Bounds from closed walks for the Hubbard model on a two-dimensional net with four-rings, 8-rings and three sites per cell at n = 1

Spin-½ electrons move on an infinite two-dimensional lattice with sites A, B and C in each cell. Each cell's bonds, with the far end's cell offset in brackets, are of three types:
  α: A–B
  β: B–C, A–C(0,1)
  γ: A–B(1,1), B–A(1,1)
Coordination numbers are 4 for A and B, and 2 for C.

  H = −Σ_bonds t T_ij + Σ_sites U d_i,

with T_ij = Σ_σ (c†_iσ c_jσ + h.c.), n_i = n_i↑ + n_i↓ and d_i = n_i↑ n_i↓. Here t = 1 and U = 6. There is n = 1 electron per site, and e is the ground-state energy per site. What do closed walks prove about e and ⟨d⟩?

Bounds are rounded outwards (lower ones down, upper ones up). Gaps come from the printed bounds, as does the percentage after “at least”, which is rounded down.

The Langer–Mattis bound. The lattice is bipartite, so averaging over particle–hole conjugation makes every ⟨n_iσ⟩ = ½. Then b_iσ = (2n_i,−σ − 1)c_iσ has {b, b†} = 1 and ⟨{c, b†}⟩ = 0, so c and b obey Pauli's principle as two orbitals would. Since d = (c†b + b†c)/4 + n_σ/2, H is quadratic in them apart from U/4 per site, and a level ε of the hopping matrix gives the block [[ε, 0.75], [0.75, 0]] for each spin. Filling the negative levels gives
  e ≥ 1.5 − avg √(ε² + 2.25),
where avg is the mean over that matrix's spectrum. The Fermi sea in a staggered magnetic field ±Δ has ⟨d_i⟩ = ¼ − m_i², m_i being its staggered shift of ⟨n_i↑⟩. With |U|m² ≥ 2Δm − Δ²/|U|,
  e ≤ 1.5 + Δ²/6 − avg √(ε² + Δ²).

At wave vector k the levels solve ε³ − (5 + 4 cos(k₁ + k₂) + 2 cos(2k₁ + 2k₂))ε + 2 cos k₁ + 2 cos k₂ + 2 cos(k₁ + 2k₂) = 0. Let w count the walks of j steps to each site. Then Σw², averaged over the start, is M_2j = avg ε^2j.
  From A (and likewise B), by j:
    1: 1 on B(−1,−1), B, C(0,1), B(1,1). Σw² = 4.
    2: 4 on A; 2 on A(−1,−1), A(1,1); 1 on A(−2,−2), C(−1,−1), C, B(0,1), C(1,1), A(2,2). Σw² = 30.
    3: 9 on B; 8 on B(−1,−1), B(1,1); 5 on C(0,1); 3 on B(−2,−2), B(2,2); 2 on C(−1,0), C(1,2); 1 on B(−3,−3), C(−2,−1), A(−1,−2), A(−1,0), A(0,−1), A(0,1), A(1,0), A(1,2), C(2,3), B(3,3). Σw² = 270.
    4: 30 on A; 22 on A(−1,−1), A(1,1); 13 on A(−2,−2), A(2,2); 10 on C; 9 on C(−1,−1), C(1,1); 8 on B(0,1); 4 on 4 sites; 3 on 3 sites; 2 on 4 sites; 1 on 9 sites. Σw² = 2648.
    5: 84 on B; 74 on B(−1,−1), B(1,1); 42 on B(−2,−2), B(2,2); 38 on C(0,1); 26 on C(−1,0), C(1,2); 19 on B(−3,−3), B(3,3); 17 on A(0,−1), A(0,1); 15 on 6 sites; 6 on 4 sites; 5 on B(−4,−4), B(4,4); 4 on C(−3,−2), C(3,4); 3 on C(0,−1); 2 on 6 sites; 1 on 9 sites. Σw² = 27250.
  From C, by j:
    1: 1 on A(0,−1), B. Σw² = 2.
    2: 2 on C; 1 on B(−1,−2), A(−1,−1), B(0,−1), A, B(1,0), A(1,1). Σw² = 10.
    3: 5 on A(0,−1), B; 2 on A(−1,−2), B(−1,−1), A(1,0), B(1,1); 1 on A(−2,−3), B(−2,−2), C(−1,−2), C(−1,0), C(0,−1), C(0,1), C(1,0), C(1,2), A(2,1), B(2,2). Σw² = 76.
    4: 10 on 3 sites including the start; 9 on 4 sites; 4 on C(−1,−1), C(1,1); 3 on 4 sites; 2 on C(−2,−2), C(2,2); 1 on 10 sites. Σw² = 710.
    5: 38 on A(0,−1), B; 26 on 4 sites; 15 on 4 sites; 11 on C(0,−1), C(0,1); 10 on 4 sites; 4 on 4 sites; 3 on 6 sites; 2 on 4 sites; 1 on 12 sites. Σw² = 7280.
    6: 101 on B(0,−1), A; 89 on 4 sites; 76 on C; 52 on C(−1,−1), C(1,1); 48 on 4 sites; 30 on C(−2,−2), C(2,2); 21 on 4 sites; 18 on A(0,−2), B(0,1); 16 on 4 sites; 8 on C(−3,−3), C(3,3); 6 on 4 sites; 5 on 4 sites; 3 on C(0,−2), C(0,2); 2 on 10 sites; 1 on 8 sites. Σw² = 78160.
Carried on to j = 6, this gives M_2 = (2 × 4 + 2)/3 = 10/3, M_4 = (2 × 30 + 10)/3 = 70/3, M_6 = (2 × 270 + 76)/3 = 616/3, M_8 = (2 × 2648 + 710)/3 = 2002, M_10 = 61780/3 and M_12 = 656992/3.

In x = ε², the square root has negative even derivatives and positive odd ones. So Gauss's quadrature overestimates its mean, and Radau's, with an extra node at x = 0, underestimates it.
  One Gauss node, at M_2: e ≥ 1.5 − √(10/3 + 2.25) ≥ −0.8630.
  One Radau node, at M_4/M_2 = 7 with weight M_2²/M_4 = 10/21, and Δ = 2.6: 1.5 + 169/150 − (11/21) × 2.6 − (10/21)√(7 + 6.76) gives e ≤ −0.5016.
More nodes are zeros of the orthogonal polynomials P_(j+1) = εP_j − a_j P_(j−1), with a_j = 10/3, 11/3, 189/55, 1489/495, 262229/93807, ≈4.1997. Numbers marked ≈ are rounded from exact fractions, which the later steps use. An equation with ≈ has rounded coefficients, and the nodes solve the exact one. Each sum is of weight × square root, and its bound is certified from unrounded values.
  Gauss, to M_6: 55x² − 574x + 630 = 0 at 1.24642 and 9.18994; 0.73728 × 1.86987 + 0.26272 × 3.38230 ≈ 2.26722, so e ≥ −0.7673.
  Radau, to M_8, Δ = 2.5: 45x² − 605x + 1463 = 0 at 3.16172 and 10.28272; 0.33926 × 2.50000 + 0.48601 × 3.06785 + 0.17473 × 4.06604 ≈ 3.04961, so e ≤ −0.5079.
  Gauss, to M_10: 10423x³ − 169268x² + 642943x − 333746 = 0 at 0.61485, 4.81964 and 10.80536; 0.54442 × 1.69259 + 0.32145 × 2.65888 + 0.13413 × 3.61322 ≈ 2.26082, so e ≥ −0.7609.
  Radau, to M_12, Δ = 2.5: x³ − 20.44x² + 118.15x − 168.56 ≈ 0 at 2.12936, 6.99708 and 11.31314; 0.27481 × 2.50000 + 0.44078 × 2.89471 + 0.19064 × 3.63965 + 0.09377 × 4.19084 ≈ 3.04979, so e ≤ −0.5081.
Walks of 16 steps give −0.7601 ≤ e ≤ −0.5081, and of 24 or 32 steps give −0.7600 ≤ e ≤ −0.5081, in <0.1 s. By Radau's rule the lower formula is at most −0.7599.

Anderson's bound instead spreads one cell of H − μN over equivalent terms of an operator h on the sites A00 A10 A11 B11 C11 A22, numbered from 1, and takes its lowest level over all particle numbers. Sites are named by position, so B10 is site B of cell (1,0). The best weights, at μ = 3, round to
  h = −T_34 − 0.27 T_25 − 1.73 T_45 − 2(T_14 + T_46)/2 + 0.25(d_1 + d_6)/2 − 0.2 d_2 + 0.13 d_3 + 11.82 d_4 + 6 d_5 − 0.13(n_1 + n_6)/2 + 0.1 n_2 − 0.06 n_3 − 5.91 n_4 − 3 n_5.
With 0, 1, 2, … electrons the lowest levels are about 0.00, −7.07, −10.72, −11.22, −11.27, −11.321, −11.320, −11.321, −11.272, −11.22, −10.72, −7.07, 0.00. The proved minimum gives e ≥ [−11.3209 + 3 × 3]/3 ≥ −0.7737. A separate certificate, not shown, has less rounded coefficients, and its own minimum over all particle numbers gives −0.7735.
Below, U varies, and the best bounds' gap is relative to |upper bound|.
U | Langer–Mattis | cluster | upper bound | gap
1.5 | −1.2330 | −1.4194 | −1.1483 | 7.4%
3 | −1.0300 | −1.1473 | −0.8444 | 22%
6 | −0.7600 | −0.7735 | −0.5081 | 50%
12 | −0.4801 | −0.4131 | −0.2709 | 52%
24 | −0.2657 | −0.1961 | −0.1379 | 42%
The cluster is better at U = 12 and 24. At large U the two formulas tend to −(20/3)/|U| and −(10/3)/|U|.

At U = 6, a matrix-product state of bond dimension 120 on independent strips improves the upper bound to −0.5190, so at least 4% of the gap between the two 32-step bounds lies on the upper side. Thus −0.7600 ≤ e ≤ −0.5190. The lower bound comes from walks of 32 steps, by a separate certificate that is not shown. Since e is concave in U with slope ⟨d⟩, the chord to U = 24 gives ⟨d⟩ ≥ (−0.1961 + 0.5190)/18 ≥ 0.017, and that to U = 1.5 gives ⟨d⟩ ≤ (−0.5190 + 1.2330)/4.5 ≤ 0.159. Uncertified, the lower formula's slope is 0.069, and the best trial state has 0.066.